Is there a gap in a qubit chain with the move 010 ↔ 100?

Each site of an infinite chain has the states |0⟩, |1⟩, and H = Σhᵢ, where hᵢ acts on 3 consecutive sites as P₁ + 2P₂, with orthogonal projectors on
P₁: 2|010⟩ − |100⟩
P₂: the span of |011⟩, |111⟩
Bound Δ, the infimum of the positive spectrum over all finite defects and domain walls between zero-energy states.

All bounds are rounded outwards (lower ones down, upper ones up). The percentage width comes from the printed bounds, as does the percentage after “at least”, which is rounded down.

The moves conserve the count N(1). Up to period 3, the repeating pattern on which no term acts is 0.

Upper bounds. H maps a finite defect in such patterns only to other shapes and positions of it, and any positive level among these is at least Δ (z is the Bloch phase per step, tried at ±1). A search of hundreds of defects for low levels gave this example:
- …000 1 000… only hops, in steps of 1. On it 5H = 5 − 2z − 2z⁻¹. At z = 1 this is 1/5.

On 4 sites, h₁+h₂ splits the strings on which it acts into connected classes:
0010 0100 1000: [[4,−2,0], [−2,5,−2], [0,−2,1]]/5, eigenvalues 0, 3/5, 7/5
0011 (and 3 more with this spectrum): 2
0101 1001 (and 1 more with this spectrum): [[4,−2], [−2,1]]/5, eigenvalues 0, 1
0111 (and 1 more with this spectrum): 4

On 5 sites, h₁+h₂+h₃ has these classes:
00010 00100 01000 10000: [[4,−2,0,0], [−2,5,−2,0], [0,−2,5,−2], [0,0,−2,1]]/5, characteristic polynomial x(x − 1)(25x² − 50x + 17), eigenvalues 0, (5 − 2√2)/5, 1, (5 + 2√2)/5
00011 (and 5 more with this spectrum): 2
00101 01001 10001: [[4,−2,0], [−2,5,−2], [0,−2,1]]/5, eigenvalues 0, 3/5, 7/5
00111 (and 3 more with this spectrum): 4
01010 01100 10010 10100 11000: [[8,−2,−2,0,0], [−2,11,0,0,0], [−2,0,5,−2,0], [0,0,−2,5,−2], [0,0,0,−2,1]]/5, characteristic polynomial 625x⁵ − 3750x⁴ + 7900x³ − 6850x² + 2019x − 8, eigenvalues 0.00402, 0.613, 1.27, 1.68, …
01011 10011: [[14,−2], [−2,11]]/5, eigenvalues 2, 3
01111 (and 1 more with this spectrum): 6
10101 11001: [[4,−2], [−2,1]]/5, eigenvalues 0, 1
11010 11100: [[4,−2], [−2,11]]/5, characteristic polynomial 5x² − 15x + 8, eigenvalues (15 − √65)/10, (15 + √65)/10

A short certificate, checked exactly, is M = 0.2{h₁,h₂} + 0.35{h₂,h₃} + 0.45{h₃,h₄} + {h₂,h₄} + {h₁,h₄} + ΣᵢΣ_P aᵢ(P) g(P) Pᵢ ≥ 0, where h = Σg(P) P:
projector | g | a₁, a₂, a₃, a₄ | g − Σa
P₁ | 1 | 0.1, 0.2, 0.3, 0.21 | 0.19
P₂ | 2 | 0.3, 1, 0.2, 0.31 | 0.19
The anticommutators have total weight 1 at each distance up to 3, as in H², and farther terms commute and have products ≥ 0. So the translates of M add up to at most H² − 0.19H, and Δ ≥ 0.19.

Lower bounds. Let εₘ be the least nonzero level of m consecutive terms with open ends. Terms more than 2 apart commute, so their products are ≥ 0, and ‖h‖ ≤ 2. Squaring the block and adding its translates, as Knabe did, then gives Δ ≥ (mεₘ − 2² × 2)/(m − 2), which no length below makes positive. More flexibly, a semidefinite program makes Σᵢⱼhᵢhⱼ/(m − |i − j|) − γΣhᵢ/m + Y⊗1 − 1⊗Y ≥ 0 on the block, where Y acts on the excited states of m − 1 terms, within each class of strings that they connect. Over all translates Y cancels and only distant products are missing, so H² ≥ γH and Δ ≥ γ.
m | largest matrix | εₘ ≥ | in the class of | unknowns in Y | γ | seconds
3 | 5 | 0.00401 | 01010 | 11 | fails (≈ −0.93) | 0.02
4 | 9 | 0.00401 | 010101 | 43 | 0.199999 | 0.09
5 | 14 | 0.00426 | 0010101 | – | not run | 0.02
6 | 28 | 0.00428 | 00010101 | – | not run | 0.04
7 | 48 | 0.00428 | 000001010 | – | not run | 0.07
8 | 90 | 0.00428 | 0000001010 | – | not run | 0.1
9 | 165 | 0.00428 | 00000001010 | – | not run | 0.2

What mattered at m = 4. Each version of that inequality is limited by a worst block state (uncertified), whose products at distance 0, 1, … add up to about the best γ, in units of its energy. With Y = 0 it has 48, <1, 52, ≈0% of its energy on successive terms, whereas Y forces equal shares.
version | % of its energy in the leading parts of h | products by distance | γ
Y = 0 | P₁: 92, P₂: 8 | 1.078, −0.020, −2.093, ≈0 | none
no products beyond distance 2 | P₁: 100 | 1.000, −0.800, ≈0 | 0.199999
full | P₁: 100 | 1.000, −0.800, ≈0, ≈0 | 0.199999

So 0.199999 ≤ Δ ≤ 1/5, a width of under 0.001% of the upper bound. The level ε₉ ≤ 0.00429, with 41, 3, 53, 3, <1, ≈0, ≈0, ≈0, ≈0% of its energy on successive terms, lies at least 97% below Δ: the ends put it inside the bulk gap.